The magnetization curve of the spin-(1, 3/2) XXZ sawtooth chain with single-ion anisotropy

Each cell n ∈ ℤ has spins aₙ and bₙ of lengths 1 and 3/2 (ħ = 1), and

H = H₀ − h Sᶻ_total, with H₀ = Σₙ [aˣₙbˣₙ + aʸₙbʸₙ + bˣₙaˣₙ₊₁ + bʸₙaʸₙ₊₁ − 0.5 (aᶻₙbᶻₙ + bᶻₙaᶻₙ₊₁) − (aˣₙaˣₙ₊₁ + aʸₙaʸₙ₊₁) + 0.5 [aᶻₙaᶻₙ₊₁ + (aᶻₙ)² + (bᶻₙ)²]].

Bound M, the ground state's Sᶻ per cell, for h ≥ 0.

Bounds on energies, M and h are rounded outwards (lower ones down, upper ones up). Widths come from the printed bounds.

Let e(h) be the ground-state energy per cell. At h = 2.4, the translates of

K = aˣ₁bˣ₁ + aʸ₁bʸ₁ + bˣ₁aˣ₂ + bʸ₁aʸ₂ − 0.5 aᶻ₁bᶻ₁ − 0.5 bᶻ₁aᶻ₂ − (aˣ₁aˣ₂ + aʸ₁aʸ₂) + 0.5 aᶻ₁aᶻ₂ + 0.25 (aᶻ₁)² + 0.25 (aᶻ₂)² + 0.5 (bᶻ₁)² − 1.2 aᶻ₁ − 1.2 aᶻ₂ − 2.4 bᶻ₁

add up to H. The lowest sectors of K begin at −5.029 for total Sᶻ = ½ (8 states), −5.997 for 3/2 (6), −6.127 for 5/2 (3) and −5.375 for 7/2 (1). So e(2.4) ≥ −6.127.

Below, L ≤ e comes in the same way from clusters of up to seven spins, with optimized weights. These are separate certificates, which are not printed, and L(2.4) = −5.911 improves on the bound from K. A matrix-product state with ⟨H₀⟩ ≤ ε and magnetization m (both rounded safely) gives e ≤ U = ε − hm, rounded up. Reversing all spins shows that M ≥ 0 for h > 0. A ground state at h is a trial state at h′, so (h′ − h)M ≤ U(h) − L(h′), and the best h′ on each side gives the last column. A cluster certificate proves M = 2.5 for h > 3.646.

h | ε | m | U | L | proved M
0 | −3.631 | 0 | −3.631 | −3.694 | within ±0.34
0.3 | −3.5949 | 0.241 | −3.6672 | −3.733 | 0 to 0.59
0.6 | −3.4872 | 0.4806 | −3.7755 | −3.844 | 0.14 to 0.82
0.9 | −3.3099 | 0.717 | −3.9552 | −4.022 | 0.37 to 1.04
1.2 | −3.0666 | 0.9489 | −4.2052 | −4.266 | 0.61 to 1.27
1.5 | −2.7633 | 1.1737 | −4.5238 | −4.584 | 0.85 to 1.49
1.8 | −2.4098 | 1.3881 | −4.9083 | −4.972 | 1.08 to 1.68
2.1 | −2.0185 | 1.589 | −5.3554 | −5.413 | 1.28 to 1.86
2.4 | −1.6017 | 1.7744 | −5.8602 | −5.911 | 1.49 to 2.01
2.7 | −1.169 | 1.9442 | −6.4183 | −6.473 | 1.69 to 2.15
3 | −0.7234 | 2.1007 | −7.0255 | −7.061 | 1.85 to 2.28
3.3 | −0.2551 | 2.2494 | −7.6781 | −7.719 | 2.05 to 2.37
3.6 | 0.3502 | 2.4242 | −8.3769 | −8.388 | 2.19 to 2.494
3.9 | 0.625 | 2.5 | −9.125 | −9.125 | 2.5

The trial magnetization rises at every step of this grid until it saturates.

At h = 1.8, the rows 1.5 and 2.4 give (−4.584 + 4.9083)/0.3 ≤ M ≤ (−4.9083 + 5.911)/0.6. That interval depends on the cluster (a run of sites in the order a₁, b₁, a₂, …) as follows.

best of up to three clusters of each length, by the sum of both L | L(1.5) | L(2.4) | M(1.8) | width, as a part of saturation | time
a₁b₁a₂ | −4.924 | −6.127 | 0 to 2.04 | 82% | 0.06 s
a₁…b₂ | −4.757 | −6.031 | 0.50 to 1.88 | 55% | 0.1 s
a₁…a₃ | −4.646 | −5.98 | 0.87 to 1.79 | 37% | 0.3 s
a₁…b₃ | −4.617 | −5.943 | 0.97 to 1.73 | 30% | 1 s
first table (up to 7 spins) | −4.584 | −5.911 | 1.08 to 1.68 | 24% | 4 s

The rounded table can't prove an exactly flat plateau, but it limits how wide one can be. A state of magnetization M has ⟨H₀⟩ ≥ L + hM for every row of the first table. To be a ground state it must lie at or below every trial energy, which is possible only between the fields listed here for chosen values of M.

M | ⟨H₀⟩ ≥ | lowest h | highest h
1/2 | −3.544 | (−3.544 + 3.5949)/(0.5 − 0.241) ≥ 0.19 | (−3.0666 + 3.544)/(0.9489 − 0.5) ≤ 1.07
3/2 | −2.263 | (−2.263 + 2.7633)/(1.5 − 1.1737) ≥ 1.53 | (−1.6017 + 2.263)/(1.7744 − 1.5) ≤ 2.41